Delsarte–Yudin bounds for 16 particles on the sphere S³ with the soft-core repulsion 1/(1 + (r/1.5)⁶)

N = 16 classical particles lie on the unit sphere in ℝ⁴, and r is the chord between two. The energy E sums 1/(1 + (r/1.5)⁶) over all 120 pairs, and E₀ is its minimum. Particles may coincide.

Bounds, including those on the energy's second difference in N, are rounded outwards (lower ones down, upper ones up). Gaps and the slack on the trial come from the printed bounds.

Write 1/(1 + (r/1.5)⁶) as f(t), with t = x·y = 1 − r²/2. The zonal polynomials of S³ are P₁ = t, P₂ = (4t² − 1)/3, P₃ = 2t³ − t, P₄ = (16t⁴ − 12t² + 1)/5, P₅ = (16t⁵ − 16t³ + 3t)/3, … By the addition theorem, each structure factor S_k = 1 + (1/8) Σ_pairs P_k(t) is a sum of squares. For h = Σ c_k P_k,
E = 128 c₀ − 8 h(1) + Σ_pairs (f − h) + 8 Σ_(k≥1) c_k S_k,
so E₀ ≥ 128 c₀ − 8 h(1) if h ≤ f and c₁, c₂, … ≥ 0. Numerically f = 0.598 + 0.547 P₁ + 0.000239 P₂ − 0.151 P₃ − 0.0372 P₄ + 0.0293 P₅ + 0.0180 P₆ + … The negative P₃ term rules out h = f.

Linear programs find h, and interval arithmetic proves h ≤ f. The dual optimum (uncertified) gives a particle w partners at each contact point t, and its first negative S_k shows the least degree worth trying next.
degree | t (w) with w ≥ 0.01 | f(t) | lower bound | next S_k ≤ −0.002 (k ≤ 20) | seconds
1 | −0.417 (11.3), 1 (3.7) | 0.334, 1 | 59.796 | – | 0.03

The best of 300 descents puts the particles on 4 sites, to within r = 0.02: 4 sites holding 4. Pairs of sites lie at t = −1/3 (×6). Its S_k start 0, 1.8, 7.1, 3.7, 2.1, 5.3. Its verified energy gives 59.796 ≤ E₀ ≤ 60.026. Random positions average 71.76, so the correlation energy (the amount that the upper bound saves) is 11.73. Relative to the correlation energy, the gap is 2.0% at degree 1.

A short certificate is exactly
h = 0.5295 + 0.47 P₁,
with h ≤ f proved on 9 subintervals. It has h(1) = 0.9995 against f(1) = 1, so E₀ ≥ 59.780. Its slack on the trial is 0.246. From unrounded values, the S_k supply under 0.1% of that. The table shares out the rest, assigning the trial's pairs to the nearest local minimum of f − h.
t | P₁ | f | h | pairs | share of slack
−0.418 | −0.418 | 0.3331 | 0.3330 | 96 | 95.1%
1 | 1 | 1.0000 | 0.9995 | 24 | 4.9%

The same h gives E₀ ≥ 0.26475N² − 0.49975N for every N.
N | lower | trial's sites × occupancy | upper
14 | 44.894 | 2×4 + 2×3 | 45.207
15 | 52.072 | 3×4 + 1×3 | 52.368
16 | 59.780 | 4×4 | 60.026
17 | 68.017 | 1×5 + 3×4 | 68.400
18 | 76.783 | 3×6 | 77.044
With the best bounds for 16, this puts E₀(17) − 2E₀(16) + E₀(15) between 0.03 and 1.2.

Must particles come close? If all pairs have r ≥ r₀, h ≤ f is only needed there, and degree 20 gives E ≥ 59.813 for r₀ = 0.05, E ≥ 59.866 for r₀ = 0.1 and E ≥ 60.090 for r₀ = 0.2. The last exceeds the upper bound, so every ground state has a pair with r < 0.2.